Raising a lower bound with cutting planes, one fixed square at a time: one C–H σ bond and one unpaired electron of the cyclopropyl radical with its C2–H7 bond stretched to 1.40 Å

The cyclopropyl radical (C₃H₅, SMILES C1C[CH]1, with its heavy atoms numbered from the left), with its C2–H7 bond stretched from 1.08 to 1.40 Å. We keep 3 electrons in 3 localized ROHF/6-31G orbitals of the doublet, and freeze the other 20. Filled in the mean field: 1 = σ(C2–H7). Half filled: 2 = sp(C3). Empty: 3 = σ*(C2–H7).

Let a_p and b_p remove an up and a down electron from orbital p, and E_pq = a_p†a_q + b_p†b_q. Then H = Σ h_pq E_pq + ½ Σ (pq|rs) (E_pq E_rs − δ_qr E_ps) is defined by these rounded integrals, with h_pq = h_qp and (pq|rs) = (qp|rs) = (rs|pq). Any others are set to zero. That can drop small repulsion integrals, apart from their mean field, which we add to h. With that and the rounding, this H is only a model of the active space. Energies are in millihartree.
h11 = −1374, h22 = −893, h33 = −823, h12 = 2, h13 = −44, h23 = −40
(11|11) = 575, (11|22) = 258, (11|33) = 562, (22|22) = 558, (22|33) = 262, (33|33) = 589
(12|12) = 13, (13|13) = 157, (23|23) = 13
(11|12) = −39, (11|13) = 8, (11|23) = 30, (22|12) = 37, (22|13) = 31, (22|23) = −44, (33|12) = −38, (33|13) = 7, (33|23) = 32
(12|13) = 20, (12|23) = −10, (13|23) = −23

E₀ is the lowest energy of this finite-basis H for 3 electrons with total spin 1/2. ⟨H⟩ is linear in the moments γ_pq = ⟨E_pq⟩ and Γ(pq|rs) = ⟨E_pq E_rs⟩ − δ_qr γ_ps, the spin-free one- and two-electron reduced density matrices (RDMs). As H is real, we can take the state to be real, with γ_pq = γ_qp and Γ(pq|rs) = Γ(rs|pq) = Γ(qp|sr). Minimizing ⟨H⟩ over all values of the moments that meet a chosen set of necessary conditions is a semidefinite program, and gives a lower bound (the variational 2-RDM method, or bootstrap).

Our operators are the excitations E_pq, the triplet excitations M_pq = √6 b_p†a_q, the singlet pairs S_pq = b_q a_p + b_p a_q, the triplet pairs T_pq = √6 a_q a_p, the hole pairs S† and T†, and c_p = √2 a_p and c†. The square roots only clear fractions. Averaging a state over all directions of its spin leaves γ and Γ unchanged, so we always do so, for trial states too. Then γ and Γ determine the averages of our operators' products. Normal ordering gives
⟨E_pq†E_rs⟩ = δ_pr γ_qs + Γ(qp|rs)
⟨M_pq†M_rs⟩ = 3δ_pr γ_qs − Γ(qp|rs) − 2Γ(qs|rp)
⟨S_pq†S_rs⟩ = Γ(pr|qs) + Γ(ps|qr)
For holes, add 2δ_pq w_rs + 2δ_rs w_pq − δ_ps w_rq − δ_rq w_ps to each Γ(pq|rs), where w = δ − γ.

The N-representability conditions that we impose are:
- Sum rules, two for the number of electrons and one for the total spin: R = Σ γ_pp − 3, R_pq = Σ_r Γ(pq|rr) − 2γ_pq and V = Σ Γ(pq|qp) are zero.
- Box bounds: 0 ≤ γ_pp ≤ 2, 0 ≤ Γ(pp|qq) ≤ 4, and any other γ is within ±1 and Γ within ±2.
- ⟨A†A⟩ ≥ 0 for each single operator A above.
- The square O†O has ⟨O†O⟩ ≥ 0 for every real combination O of the operators in a chosen basis, so that their moment matrix ⟨A†B⟩ is positive semidefinite. It has a block for each type of operator, and the constant 1 counts as type E. Complete blocks give the P (S, T), Q (S†, T†) and G (E, M) conditions.

This H is small enough to diagonalize, so we do that first. To make a trial state, we take the main kets of the exact lowest state, and optimize and round their amplitudes. This trial state, which we don't normalize, gives an upper bound. In its kets, pq creates the singlet pair a_p†b_q† + a_q†b_p†, pp creates a_p†b_p†, and a lone p creates a_p†.
ψ = 50|11 2⟩ − 7|33 2⟩ + |12 3⟩ + |22 3⟩ − |33 1⟩
Its energy is U ≈ −2586.145, and its correlation energy, counted from its first ket, is 23. The orbitals hold 1.96, 1.00 and 0.04 electrons. By the gap we mean U minus the lower bound, and by a gain or loss a rise or fall of the lower bound. We also solve with complete blocks beforehand, and use that bound and E₀ to judge our progress and decide when to stop.

We start with the operators that come nearest to annihilating ψ, those whose ⟨A†A⟩ in ψ is under 0.3 times its average over all states with this number and spin:
Block E: E12, E13, E23, E33
Block M: M11, M12, M13, M23, M33
Block S: all but S11 and S12
Block S†: all but S23† and S33†
Block T: T13, T23
Block T†: T12†, T13†
Block c: c3
Block c†: c1†
The bound is then −3099.

Instead of enlarging the basis, we now add cutting planes: single conditions ⟨O†O⟩ ≥ 0, in which O has up to 5 terms with fixed coefficients. The most violated cut on a few operators is the lowest eigenvector of their moment matrix at the minimizer. We also try 1 − θ times that matrix plus θ times the trial state's, which favours an O that nearly annihilates ψ. The eigenvectors are scaled and rounded to integers.

If the square averages to −v at the minimizer and to s in ψ, then moving the minimizer a fraction v/(v + s) of the way to ψ satisfies the cut. So its gain has the ceiling gap × v/(v + s). At each step we search all the operators, in the basis or not, for small sets that give a violated cut, and shortlist up to ten by cheap estimates that use ψ. We make their cuts for θ = 0, 0.5, 0.8 and 0.95, and discard any that the minimizer satisfies. We try the rest by solving again, and keep the best. Those that we show or work through are picked afterwards: the winner, and a random sample that favours cuts from the same set. Choices are made before rounding, and ties or very near ties are broken arbitrarily. Gains, losses and computed bounds follow from the rounded gaps, so a very small gain or loss shows as zero. Moments, matrix entries, weights and other diagnostics are each rounded from unrounded values, so they can disagree in the last digits, or show as zero when small. Numbers are computed in floating point unless they are called proved. Proved bounds are rounded outwards, and the windows between them come from the printed numbers, as do percentages. By the minimizer we mean the optimal moments, taken near their analytic centre if they aren't unique.

The dual solution is a certificate: it writes ⟨H⟩ as the bound plus nonnegative terms, such as weighted squares. A term's slack is its value in ψ, so the slacks add up to the gap and show where the bound, or ψ, falls short. In a tight certificate, an operator's square can therefore have a large weight only if the operator nearly annihilates ψ. A certificate's split into squares isn't unique, so squares that we quote in different places can come from different splits.

Step 1. The gap is 513. We try 26 cuts, and show 6.
Terms with most slack, taking at most one from each block: 157(2 + Γ(13|13)) has 271; 46(2 − Γ(13|23)) has 91; 40(2 + Γ(12|13)) has 79.
The minimizer has Γ(13|23) = 2 (0.02 in ψ; coefficient −46 in ⟨H⟩, counting every term with this moment) and Γ(13|13) = −2 (−0.27 in ψ; coefficient 157 in ⟨H⟩). For A = S11†, B = S12† and C = S33†,
⟨A†A⟩ = 4 − 4γ11 + 2Γ(11|11) = 0
⟨A†B⟩ = −2γ12 + 2Γ(11|12) = 0, ⟨B†B⟩ = 2 − γ11 − γ22 + Γ(11|22) + Γ(12|21) = 0
⟨A†C⟩ = 2Γ(13|13) = −4, ⟨B†C⟩ = 2Γ(13|23) = 4, ⟨C†C⟩ = 4 − 4γ33 + 2Γ(33|33) = 4
In ψ, these entries are 0.08; −0.007, 0.02; −0.55, 0.04, 3.92.
θ | O | ⟨O†O⟩ | in ψ | ceiling | gain
0 | A − B + C | −12 | 2.9 | 413 | 138
0.8 | 3A − 2B + C | −36 | 1.3 | 495 | 236
0.95 | 4A − 2B + C | −44 | 0.8 | 504 | 302
0.5 | 2 E13 + 2 E21 − 2 E23 + E31 | −50 | 4.6 | 470 | 95
0.8 | 3 M13 − M21 + M32 | −66 | 6.2 | 469 | 147
0.95 | 5 S11† + S33† | −36 | 0.4 | 507 | 283
We keep the square of 4 S11† − 2 S12† + S33†. To see why S11† and S33† go together, note that S11†|33 2⟩ = S33†|11 2⟩. These kets have amplitudes −7 and 50 in ψ, so they cancel in S11† + 0.14 S33†. Its square averages to 0.0016 in ψ, against 0.078 for S11† alone.

Step 2. The gap is 211.1. We try 20 cuts, and show 6.
Slack in each block or other part of the certificate, leaving out any that rounds to zero: box bounds 195, single operators 2, E 1, M 2, S 2, cuts 8, T† 1.
Terms with most slack: 40(2 + Γ(12|13)) has 79; 32(2 + Γ(13|23)) has 66.
The minimizer has Γ(13|23) = −2 (0.02 in ψ; coefficient −46 in ⟨H⟩) and Γ(12|13) = −2 (−0.02 in ψ; coefficient 40 in ⟨H⟩). For A = M13, B = M21, C = M22 and D = M32,
⟨A†A⟩ = 3γ33 − 2Γ(11|33) − Γ(13|31) = 0
⟨A†B⟩ = −3Γ(12|13) = 6, ⟨B†B⟩ = 3γ11 − 2Γ(11|22) − Γ(12|21) = 3
⟨A†C⟩ = −2Γ(12|23) − Γ(13|22) = −5, ⟨B†C⟩ = 3γ12 − 3Γ(12|22) = 0, ⟨C†C⟩ = 3γ22 − 3Γ(22|22) = 3
⟨A†D⟩ = −3Γ(13|23) = 6, ⟨B†D⟩ = −3Γ(12|32) = 0, ⟨C†D⟩ = −3Γ(22|23) = 0, ⟨D†D⟩ = 3γ22 − 2Γ(22|33) − Γ(23|32) = 3
In ψ, these entries are 0.12; 0.06, 2.94; −0.07, 0.01, 3.00; −0.06, 0.00, −0.01, 2.94.
θ | O | ⟨O†O⟩ | in ψ | ceiling | gain
0 | 2A − B + C − D | −59 | 9.1 | 183 | 151.5
0.8 | 3A − B + C − D | −93 | 10 | 191 | 159.6
0.95 | 7A − B + C − D | −229 | 14 | 199 | 168.9
0 | 3 E23 − 2 E21 + E31 | −42 | 5.9 | 185 | 43.3
0.8 | 2 M13 − M21 | −21 | 3.2 | 183 | 70.0
0.5 | 2 M13 − M21 − M32 | −42 | 6.4 | 183 | 113.7
We keep the square of 7 M13 − M21 + M22 − M32. Since M13 puts an electron into the nearly full σ(C2–H7), it nearly annihilates ψ, and its square averages to only 0.12 there.

Step 3. The gap is 42.2. We try 18 cuts, and show 6.
The minimizer has Γ(12|13) = −2 (−0.02 in ψ; coefficient 40 in ⟨H⟩). For A = S11† and B = S23†,
⟨A†A⟩ = 4 − 4γ11 + 2Γ(11|11) = 0
⟨A†B⟩ = 2Γ(12|13) = −4, ⟨B†B⟩ = 2 − γ22 − γ33 + Γ(22|33) + Γ(23|32) = 1
In ψ, these entries are 0.078; −0.04, 0.98.
θ | O | ⟨O†O⟩ | in ψ | ceiling | gain
0 | A + B | −7.0 | 1.0 | 37 | 13.1
0.8 | 2A + B | −15 | 1.1 | 39 | 13.7
0.95 | 3A + B | −23 | 1.4 | 40 | 13.1
0.5 | 2 E13 + E21 | −7.0 | 1.1 | 36 | 13.1
0.5 | 2 M13 − M21 | −21 | 3.2 | 37 | 13.1
0 | 2 M13 − M21 − M22 | −38 | 6.5 | 36 | 9.1
We keep the square of 2 S11† + S23†. Since S11† puts an electron into the nearly full σ(C2–H7), it nearly annihilates ψ, and its square averages to only 0.078 there.

Step 4. The gap is 28.49. We try 18 cuts, and show 7.
Slack by part: box bounds 4.7, M 1.4, cuts 19.6, S 2.8.
Terms with most slack: the square of M13 − 0.14 M21 + 0.14 M22 − 0.14 M32 with weight 36 has 10; the square of S11† − 0.5 S12† + 0.25 S33† with weight 157 has 8.
The minimizer has Γ(13|13) = −1.61 (−0.27 in ψ; coefficient 157 in ⟨H⟩). For A = M13 and B = M31,
⟨A†A⟩ = 3γ33 − 2Γ(11|33) − Γ(13|31) = 0.33
⟨A†B⟩ = −3Γ(13|13) = 4.83, ⟨B†B⟩ = 3γ11 − 2Γ(11|33) − Γ(13|31) = 5.46
In ψ, these entries are 0.119; 0.82, 5.88.
θ | O | ⟨O†O⟩ | in ψ | ceiling | gain
0 | 2A − B | −13 | 3.1 | 23.0 | 3.46
0.8 | 3A − B | −21 | 2.0 | 26.0 | 4.29
0.95 | 6A − B | −41 | 0.3 | 28.3 | 5.12
0.8 | 3 E13 + E31 | −7.3 | 0.67 | 26.1 | 4.29
0.8 | 2 M13 − M32 | −20 | 3.6 | 24.1 | 4.08
0 | 2 S33 + S11 | −9.2 | 2.0 | 23.4 | 3.46
0 | 2 S11† + S33† | −8.3 | 2.0 | 23.0 | 3.46
We keep the square of 6 M13 − M31. Note that M13|33 2⟩ = −M31|11 2⟩. These kets have amplitudes −7 and 50 in ψ, so they cancel in M13 − 0.14 M31. Its square averages to 0.0035 in ψ, against 0.12 for M13 alone.

Step 5. The gap is 23.37. We try 22 cuts, and show 7.
The minimizer has Γ(12|23) = 0.37 (0.04 in ψ; coefficient −20 in ⟨H⟩) and γ33 = 0 (0.04 in ψ). For A = M13, B = M22 and C = M21,
⟨A†A⟩ = 3γ33 − 2Γ(11|33) − Γ(13|31) = 0
⟨A†B⟩ = −2Γ(12|23) − Γ(13|22) = −0.77, ⟨B†B⟩ = 3γ22 − 3Γ(22|22) = 3
⟨A†C⟩ = −3Γ(12|13) = 0.38, ⟨B†C⟩ = 3γ12 − 3Γ(12|22) = 0, ⟨C†C⟩ = 3γ11 − 2Γ(11|22) − Γ(12|21) = 3
In ψ, these entries are 0.12; −0.07, 3.00; 0.06, 0.01, 2.94.
θ | O | ⟨O†O⟩ | in ψ | ceiling | gain
0 | 7A + 2B − C | −12 | 18 | 9.3 | 4.20
0.5 | 8A − C + B | −12 | 12 | 11.7 | 4.39
0.8 | 11A + B | −14 | 16 | 10.9 | 0.39
0.5 | 4 E12 − E32 | −1.9 | 1.0 | 15.3 | 0.00
0.5 | 6 M13 + M22 | −6.2 | 6.5 | 11.4 | 2.29
0.5 | 4 S12† − 2 S11† − S23† | −2.9 | 1.3 | 16.1 | 0.00
0.5 | 5 S11† − 5 S12† + 2 S23† + S33† | −11 | 3.2 | 18.1 | 0.00
We keep the square of 8 M13 − M21 + M22.

Step 6. The gap is 18.98. We try 23 cuts, and show 6.
Slack by part: M 0.8, cuts 16.1, S 2.1.
Terms with most slack: the square of S11† − 0.5 S12† + 0.25 S33† with weight 118 has 6.1; the square of M13 − 0.14 M21 + 0.14 M22 − 0.14 M32 with weight 15 has 4.2; the square of M13 − 0.12 M21 + 0.12 M22 with weight 23 has 4.1.
The minimizer has Γ(13|13) = −1.20 (−0.27 in ψ; coefficient 157 in ⟨H⟩). For A = S33, B = S11 and C = S23,
⟨A†A⟩ = 2Γ(33|33) = 0.11
⟨A†B⟩ = 2Γ(13|13) = −2.395, ⟨B†B⟩ = 2Γ(11|11) = 2.94
⟨A†C⟩ = 2Γ(23|33) = −0.22, ⟨B†C⟩ = 2Γ(12|13) = −1.02, ⟨C†C⟩ = Γ(22|33) + Γ(23|32) = 0.44
In ψ, these entries are 0.078; −0.55, 3.92; 0.006, −0.04, 0.02.
θ | O | ⟨O†O⟩ | in ψ | ceiling | gain
0 | 2A + B + C | −8.7 | 2.0 | 15.4 | 2.50
0.8 | 4A + B + C | −18 | 0.8 | 18.2 | 3.11
0.95 | 6A + 2C + B | −29 | 0.2 | 18.9 | 4.54
0.95 | 7 E23 − E21 | −8.6 | 1.6 | 16.0 | 0.01
0.8 | 5 M13 − M21 + M22 | −14 | 7.6 | 12.3 | 2.76
0.95 | 6 S33 + S11 | −22 | 0.2 | 18.8 | 3.29
We keep the square of 6 S33 + 2 S23 + S11. Note that S33|33 2⟩ = S11|11 2⟩. These kets have amplitudes −7 and 50 in ψ, so they cancel in S33 + 0.14 S11. Its square averages to 0.0016 in ψ, against 0.078 for S33 alone.

Step 7. The gap is 14.44. We try 22 cuts, and show 8.
The minimizer has Γ(13|23) = 0.17 (0.02 in ψ; coefficient −46 in ⟨H⟩) and γ33 = 0 (0.04 in ψ). For A = M13, B = M32, C = M22 and D = M31,
⟨A†A⟩ = 3γ33 − 2Γ(11|33) − Γ(13|31) = 0
⟨A†B⟩ = −3Γ(13|23) = −0.5, ⟨B†B⟩ = 3γ22 − 2Γ(22|33) − Γ(23|32) = 3
⟨A†C⟩ = −2Γ(12|23) − Γ(13|22) = −0.375, ⟨B†C⟩ = −3Γ(22|23) = 0, ⟨C†C⟩ = 3γ22 − 3Γ(22|22) = 3
⟨A†D⟩ = −3Γ(13|13) = 0.5, ⟨B†D⟩ = 3γ12 − 2Γ(12|33) − Γ(13|32) = 0, ⟨C†D⟩ = −2Γ(12|23) − Γ(13|22) = −0.38, ⟨D†D⟩ = 3γ11 − 2Γ(11|33) − Γ(13|31) = 6
In ψ, these entries are 0.1187; −0.059, 2.94; −0.067, −0.01, 3.00; 0.8226, 0.00, −0.067, 5.877.
θ | O | ⟨O†O⟩ | in ψ | ceiling | gain
0 | 10A + 2B + C − D | −16 | 12 | 8.3 | 1.12
0.5 | 10A + C − D + B | −15 | 4.8 | 10.9 | 3.96
0.8 | 22A − 3D + C + B | −42 | 2.5 | 13.6 | 2.64
0.95 | 36A − 5D + C + B | −83 | 2.1 | 14.1 | 1.70
0 | 10 M13 + 2 M32 − M31 | −12 | 11 | 7.5 | 0.00
0 | 9 S33 − 3 S12 + S11 | −11 | 7.1 | 8.8 | 0.00
0 | 3 S33 − S12 | −1.0 | 1.5 | 5.8 | 1.03
0.5 | 6 S11† − 4 S12† + S33† | −2.7 | 0.52 | 12.1 | 1.95
We keep the square of 10 M13 + M22 − M31 + M32.

Step 8. The gap is 10.48. We try 17 cuts, and show 5.
Slack by part: box bounds 3.4, single operators 0.2, M 0.3, cuts 6.0, S 0.1, S† 0.5.
The minimizer has γ12 = −1 (0.00 in ψ; coefficient 4 in ⟨H⟩). For A = S13† and B = S23†,
⟨A†A⟩ = 2 − γ11 − γ33 + Γ(11|33) + Γ(13|31) = 0
⟨A†B⟩ = −γ12 + Γ(12|33) + Γ(13|32) = 1, ⟨B†B⟩ = 2 − γ22 − γ33 + Γ(22|33) + Γ(23|32) = 1
In ψ, these entries are 0.0008; 0.00, 0.98.
θ | O | ⟨O†O⟩ | in ψ | ceiling | gain
0 | 2A − B | −3.0 | 1.0 | 7.9 | 2.50
0.8 | 4A − B | −7.0 | 1.0 | 9.2 | 2.92
0.95 | 14A − B | −27 | 1.1 | 10.1 | 3.21
0.95 | 14 T13† − T23† | −81 | 3.4 | 10.1 | 3.21
0.5 | 2 c1† − c2† | −3.0 | 1.2 | 7.5 | 2.50
We keep the square of 14 S13† − S23†.

Step 9. The gap is 7.27. We try 18 cuts, and show 7.
Terms with most slack: the square of M13 + 0.1 M22 − 0.1 M31 + 0.1 M32 with weight 56 has 2.7; the square of S11† − 0.5 S12† + 0.25 S33† with weight 25 has 1.3; the square of S11† + 0.5 S23† with weight 3.6 has 1.0.
The minimizer has Γ(13|23) = 0.25 (0.02 in ψ; coefficient −46 in ⟨H⟩) and γ33 = 0 (0.04 in ψ). For A = E13 and B = E32,
⟨A†A⟩ = γ33 + Γ(13|31) = 0
⟨A†B⟩ = Γ(13|23) = 0.25, ⟨B†B⟩ = γ22 + Γ(23|32) = 1
In ψ, these entries are 0.0396; 0.02, 0.98.
θ | O | ⟨O†O⟩ | in ψ | ceiling | gain
0 | 4A − B | −1.0 | 1.5 | 2.91 | 0.34
0.5 | 6A − B | −2.0 | 2.2 | 3.5 | 0.42
0.8 | 9A − B | −3.5 | 3.8 | 3.5 | 0.40
0.5 | 8 M13 − M21 + M32 | −12 | 12 | 3.6 | 0.52
0.8 | 5 S33 − S12 | −4.0 | 2.5 | 4.5 | 0.46
0.5 | 5 S11† + S23† | −1.5 | 2.5 | 2.73 | 0.55
0 | 7 S12† − S33† | −3.0 | 4.4 | 2.95 | 0.25
We keep the square of 5 S11† + S23†.

Step 10. The gap is 6.72. We try 20 cuts, and show 6.
The minimizer has Γ(13|23) = 0.20 (0.02 in ψ; coefficient −46 in ⟨H⟩) and γ33 = 0 (0.04 in ψ). For A = M13, B = M32 and C = M31,
⟨A†A⟩ = 3γ33 − 2Γ(11|33) − Γ(13|31) = 0
⟨A†B⟩ = −3Γ(13|23) = −0.60, ⟨B†B⟩ = 3γ22 − 2Γ(22|33) − Γ(23|32) = 3
⟨A†C⟩ = −3Γ(13|13) = 0.45, ⟨B†C⟩ = 3γ12 − 2Γ(12|33) − Γ(13|32) = −0.11, ⟨C†C⟩ = 3γ11 − 2Γ(11|33) − Γ(13|31) = 6
In ψ, these entries are 0.1187; −0.06, 2.94; 0.8226, 0.00, 5.88.
θ | O | ⟨O†O⟩ | in ψ | ceiling | gain
0 | 10A + 2B − C | −15 | 11 | 3.9 | 0.15
0.5 | 8A − C + B | −7.6 | 2.3 | 5.2 | 0.22
0.8 | 15A − 2C + B | −18 | 2.0 | 6.0 | 0.20
0.95 | 29A − 4C + B | −39 | 2.5 | 6.3 | 0.10
0.8 | 10 E13 − E32 | −3.0 | 4.5 | 2.69 | 0.06
0.8 | 22 S12† − S33† | −14 | 12 | 3.6 | 0.08
We keep the square of 8 M13 − M31 + M32.

Step 11. The gap is 6.50. We try 22 cuts, and show 8.
The minimizer has Γ(12|13) = −0.17 (−0.02 in ψ; coefficient 40 in ⟨H⟩). For A = S23, B = S33 and C = S11,
⟨A†A⟩ = Γ(22|33) + Γ(23|32) = 0.0257
⟨A†B⟩ = 2Γ(23|33) = 0.01924, ⟨B†B⟩ = 2Γ(33|33) = 0.1106
⟨A†C⟩ = 2Γ(12|13) = −0.339, ⟨B†C⟩ = 2Γ(13|13) = −0.5880, ⟨C†C⟩ = 2Γ(11|11) = 3.866
In ψ, these entries are 0.020; 0.0063, 0.0783; −0.0392, −0.5484, 3.917.
θ | O | ⟨O†O⟩ | in ψ | ceiling | gain
0 | 6A + 4B + C | −1.3 | 1.3 | 3.3 | 0.10
0.5 | 5A + 5B + C | −1.0 | 0.81 | 3.6 | 0.14
0.8 | 13B + 5A + 2C | −0.057 | 0.92 | 0.38 | 0.00
0 | 12 M13 − 2 M21 − 2 M31 + M32 | −13 | 12 | 3.4 | 0.00
0.8 | 37 S22 + S12 | −2.2 | 3.2 | 2.65 | 0.00
0.5 | 6 S11† − 3 S12† + S23† + S33† | −4.3 | 0.62 | 5.7 | 0.00
0.5 | 4 S11† + S23† | −0.19 | 1.9 | 0.59 | 0.07
0 | 6 S11† + 2 S23† + S33† | −3.9 | 3.1 | 3.6 | 0.00
We keep the square of 5 S23 + 5 S33 + S11.

Steps 12 to 17, showing only what we keep:
step | gap | θ | O | ⟨O†O⟩ | in ψ | ceiling | gain
12 | 6.36 | 0.8 | 7 S11† − S12† + S33† | −1.3 | 0.12 | 5.8 | 0.19
13 | 6.17 | 0.5 | 14 S13† − 2 S11† − S23† | −1.7 | 1.6 | 3.2 | 0.20
14 | 5.97 | 0 | 6 S33 + S11 − S12 | −0.95 | 0.67 | 3.5 | 0.14
15 | 5.83 | 0.5 | 13 M13 − 2 M31 + M22 | −2.0 | 2.3 | 2.71 | 0.25
16 | 5.58 | 0.5 | 17 E12 + E31 | −1.5 | 7.5 | 0.93 | 0.04
17 | 5.54 | 0 | 22 M13 − 3 M31 + 2 M22 | −0.87 | 8.7 | 0.50 | 0.08

With 17 cuts, the bound is −2591.61 and the gap is 5.46. We stop here, because our limited search finds no candidate that gains much, though a wider one might. These are the cuts' weights in the final certificate, and what each is now worth:
step | gain when added | weight now | loss if removed now
1 | 302 | 0 | 0.00
2 | 168.9 | 0 | 0.00
3 | 13.7 | 0 | 0.00
4 | 5.12 | 0 | 0.00
5 | 4.39 | 0 | 0.00
6 | 4.54 | 0.87 | 0.06
7 | 3.96 | 0.13 | 0.15
8 | 3.21 | 0 | 0.00
9 | 0.55 | 0 | 0.00
10 | 0.22 | 0 | 0.00
11 | 0.14 | 1.5 | 0.73
12 | 0.19 | 0.86 | 0.79
13 | 0.20 | 0.23 | 0.22
14 | 0.14 | 1.4 | 0.51
15 | 0.25 | 0 | 0.00
16 | 0.04 | 0.041 | 0.04
17 | 0.08 | 0.10 | 0.08
Putting the cuts' terms into the basis instead (9 more operators), so that the solver can choose the coefficients, leaves a gap of 0.283.

For comparison, we can always take the most violated cut that we find, with θ = 0. To offset the factors √6, we divide the violations in blocks M, T and T† by 3 before comparing them. That gives these cuts and gaps: S11 − S12 + S23 + S33 → 323; S11† − S12† + S33† → 305; 2 S33 + S11 + S12 → 145.3; S11 + S12 + S13 + S23 → 142.8; 2 S12† − 2 S23† − S22† − S33† → 138.5; S12 + S22 − S23 → 134.2; 3 S13 + 2 S11 + 2 S33 → 129.5; 3 S11† + 2 S23† + S33† → 126.2; 2 S22† − 2 S23† + S33† → 124.6; 3 S33 + S11 → 79.9. After as many cuts, the search above had 6.50.

Completing every block, which gives all of P, Q and G, would leave a gap of 0.281. Adding the T1 and T2 conditions as well, ⟨O†O + OO†⟩ ≥ 0 for every cubic O, would leave 0.221.

For a proof in whole numbers, we take the conditions that we chose, and leave out operators or split blocks wherever that loses little. We then search for whole numbers near their sum-of-squares certificate for 100⟨H⟩, by lattice reduction and simulated annealing, having found nothing good enough for 2⟨H⟩, 4⟨H⟩, 10⟨H⟩, 20⟨H⟩ or 40⟨H⟩. Each Gram matrix Z below is given by its lower triangle. It is positive semidefinite, since in Gaussian elimination every pivot is positive, and so Σ Z_AB ⟨A†B⟩ ≥ 0.

M33: 4814
M23: 2476 1283
Pivots: 4814, 10

S13: 16821
S22: 834 9755
S23: −1950 −2700 932
S33: −1447 325 64 154
Pivots: 16821, 9714, 8.2, 13

S22†: 4832
S12†: 2600 4158
S13†: −1334 2000 3512
S11†: 325 −400 −697 150
Pivots: 4832, 2759, 466, 4.8

Single squares, with |O|² = O†O: 235|M11|² + 13|22 M13 − 3 M31 + 2 M22|² + 190|5 S23 + 5 S33 + S11|² + 177|6 S33 + S11 − S12|² + 89|7 S11† − S12† + S33†|² + 25|14 S13† − 2 S11† − S23†|²
Sum rules: −65226 R + 21061 R11 − 3000 R12 + 7188 R13 + 315 R22 + 2000 R23 + 22724 R33 − 1562 V
Subtract the averages of all these from 100⟨H⟩. For example, these coefficients of 100⟨H⟩ split as follows:
γ13: −8800 = 2800 (single squares) + 2788 (S†) − 14376 (sum rules) − 12 (remainder)
Γ(12|21): 1300 = 266 (single squares) + 4158 (S†) − 3124 (sum rules)
Γ(12|23): −2000 = −1976 (single squares) − 24 (remainder)
Γ(13|13): 15700 = 15688 (single squares) + 12 (remainder)
Γ(13|22): 6200 = −988 (single squares) + 7188 (sum rules)
Γ(13|23): −4600 = −4604 (single squares) + 4 (remainder)
The remainder is −259174 − 5γ11 + 8γ12 − 12γ13 − 24Γ(12|23) + 12Γ(13|13) + 4Γ(13|23) + 129Γ(22|22) + 20Γ(22|33), which by the box bounds is at least −259284.
So E₀ ≥ −259284/100. The computed bound was −2591.61, so this shorter proof gives up 1.23.

With the trial state, we have proved −2592.84 ≤ E₀ ≤ −2586.14, a window of 6.70, or 29% of ψ's correlation energy. Our earlier diagonalization gave E₀ ≈ −2586.37, so the lower bound is off by 6.47 and the upper by 0.23.